Enclosing the natural occupation numbers of 2-phenylpyridine

2-Phenylpyridine, C₁₁H₉N, has the SMILES c1ccc(-c2ccccn2)cc1, whose order numbers its heavy atoms. It is held planar, with these (y, z) in Å: C1 (−0.12, 3.50), C2 (−1.31, 2.76), C3 (−1.27, 1.37), C4 (−0.04, 0.68), C5 (−0.04, −0.81), C6 (1.15, −1.57), C7 (1.07, −2.96), C8 (−0.18, −3.57), C9 (−1.31, −2.74), N10 (−1.25, −1.41), C11 (1.14, 1.44), C12 (1.10, 2.83). Hydrogens lie on the outer bisectors, with C–H = 1.09 Å. Ĥ is the Coulomb Hamiltonian of 8 of its 12 valence π electrons (74 electrons in all are frozen) in 8 orbitals: π₃² π₄² π₅² π₆² of Hartree–Fock (RHF) in 6-31G, and the lowest 4 of the 6 virtual π combinations closest to the STO-3G space. Its rounded integrals define a finite-basis problem, not the continuum one. Energies are in mEh, with totals counted from E(RHF) = −476.065 Eh. The Fock levels are π₃ −391 (27% on C7), π₄ −374 (25% on C6), π₅ −333 (27% on C2), π₆ −299 (18% each on C1 and C4), π₇ 162 (20% on C5), π₈ 206 (31% on C9), π₉ 241 and π₁₀ 276 (21% on C1). Percentages are uncertified weights of orbitals on atoms and, below, of vectors in excitations i → a of the RHF determinant (only the largest are listed).

ψ is the lowest of 1764 ¹A′ states (in Cs), and n₁ ≥ … ≥ n₈ are the eigenvalues of its spin-summed one-electron density matrix. Given sharp floors L under its energy and β under the next level, bound them from the energies E and occupations of trial states φ: the normalized Møller–Plesset wavefunctions through a given order. Bounds are rounded outwards. Widths are taken from the printed bounds; other table entries, intermediate steps and diagnostics use unrounded values.

As an exception, sums of occupations come from their rounded bounds. The margin (±) from Weyl's inequality is rounded up.

The second ¹A′ level (49% π₆ → π₇), rounded down, is β = 240. A verified Cholesky factorization of Ĥ − β plus a rank-one term proves that only ψ lies below it (this step needs the whole matrix, and is not timed below). A converged Temple bound gives L ≈ −73.0603. By Eckart, the angle between φ and ψ has sin²θ ≤ (E − L)/(β − L). Half of any orbital's occupation is a probability, sin²α, and no measurement separates two states by more than their angle, so α moves by at most θ. By min–max this holds for each n_k.

Order 2 lies 2.8798 above L, so θ ≤ arcsin √(2.8798/313.060) ≈ 0.09606. Its n₅ = 0.0417 has α = 0.1449, so ψ's lies between 2 sin²(0.1449 − θ) and 2 sin²(0.1449 + θ), in [0.004, 0.114]. Its n₄ = 1.9591 has α = 1.4273, so ψ's lies between 2 sin²(1.4273 − θ) and 2 sin²(1.4273 + θ), in [1.887, 1.996]. Weyl's inequality with the trace distance gives only n₅ = 0.0417 ± 0.192, which does not even prove it positive. The last column divides by the uncertified true n₅ = 0.0598.
φ | dimension | ms to find φ | E − L | θ ≤ | true θ (uncertified) | n₄ of φ | of ψ | n₅ of φ | of ψ | width/n₅
RHF | 1 | <0.1 | 73.1 | 0.505 | 0.32 | 2 | [1.533, 2] | 0 | [0, 0.467] | 7.8
order 1 | 153 | 3 | 11.7 | 0.195 | 0.14 | 1.9760 | [1.820, 2] | 0.0246 | [0, 0.182] | 3.0
order 2 | 1195 | 5 | 2.88 | 0.0961 | 0.067 | 1.9591 | [1.887, 1.996] | 0.0417 | [0.004, 0.114] | 1.8
order 3 | 1747 | 7 | 0.741 | 0.0487 | 0.034 | 1.9503 | [1.915, 1.977] | 0.0505 | [0.024, 0.086] | 1.0
order 4 | 1764 | 8 | 0.191 | 0.0248 | 0.017 | 1.9456 | [1.928, 1.961] | 0.0552 | [0.040, 0.073] | 0.55
order 6 | 1764 | 11 | 0.0125 | 0.00633 | 0.0041 | 1.9420 | [1.9376, 1.9462] | 0.0588 | [0.0545, 0.0632] | 0.15
order 8 | 1764 | 13 | 0.000765 | 0.00157 | 0.00098 | 1.9411 | [1.9400, 1.9422] | 0.0596 | [0.0585, 0.0607] | 0.037

With order 8's θ ≤ 0.00157:
occupation | φ's natural orbital | in φ | α | in ψ
n₁ | 74% π₃ | 1.9592 | 1.4274 | [1.9582, 1.9601]
n₂ | 72% π₄ | 1.9506 | 1.4131 | [1.9496, 1.9517]
n₃ | 95% π₅ | 1.9499 | 1.4118 | [1.9488, 1.9509]
n₄ | 98% π₆ | 1.9411 | 1.3984 | [1.9400, 1.9422]
n₅ | 97% π₇ | 0.0596 | 0.1735 | [0.0585, 0.0607]
n₆ | 96% π₈ | 0.0506 | 0.1597 | [0.0495, 0.0516]
n₇ | 99% π₉ | 0.0496 | 0.1581 | [0.0486, 0.0506]
n₈ | 99% π₁₀ | 0.0394 | 0.1408 | [0.0385, 0.0403]

The weak occupations, from n₅ on, add up to [0.1951, 0.2032], while 8 less the others gives [0.1951, 0.2034]. Between 0.02 and 1.98, a common rule for choosing active orbitals, lie n₁ to n₈, and provably no others. Lowering L by 0.1 would widen n₅ to [0.048, 0.073], by 1 to [0.027, 0.104] and by 10 to [0, 0.236].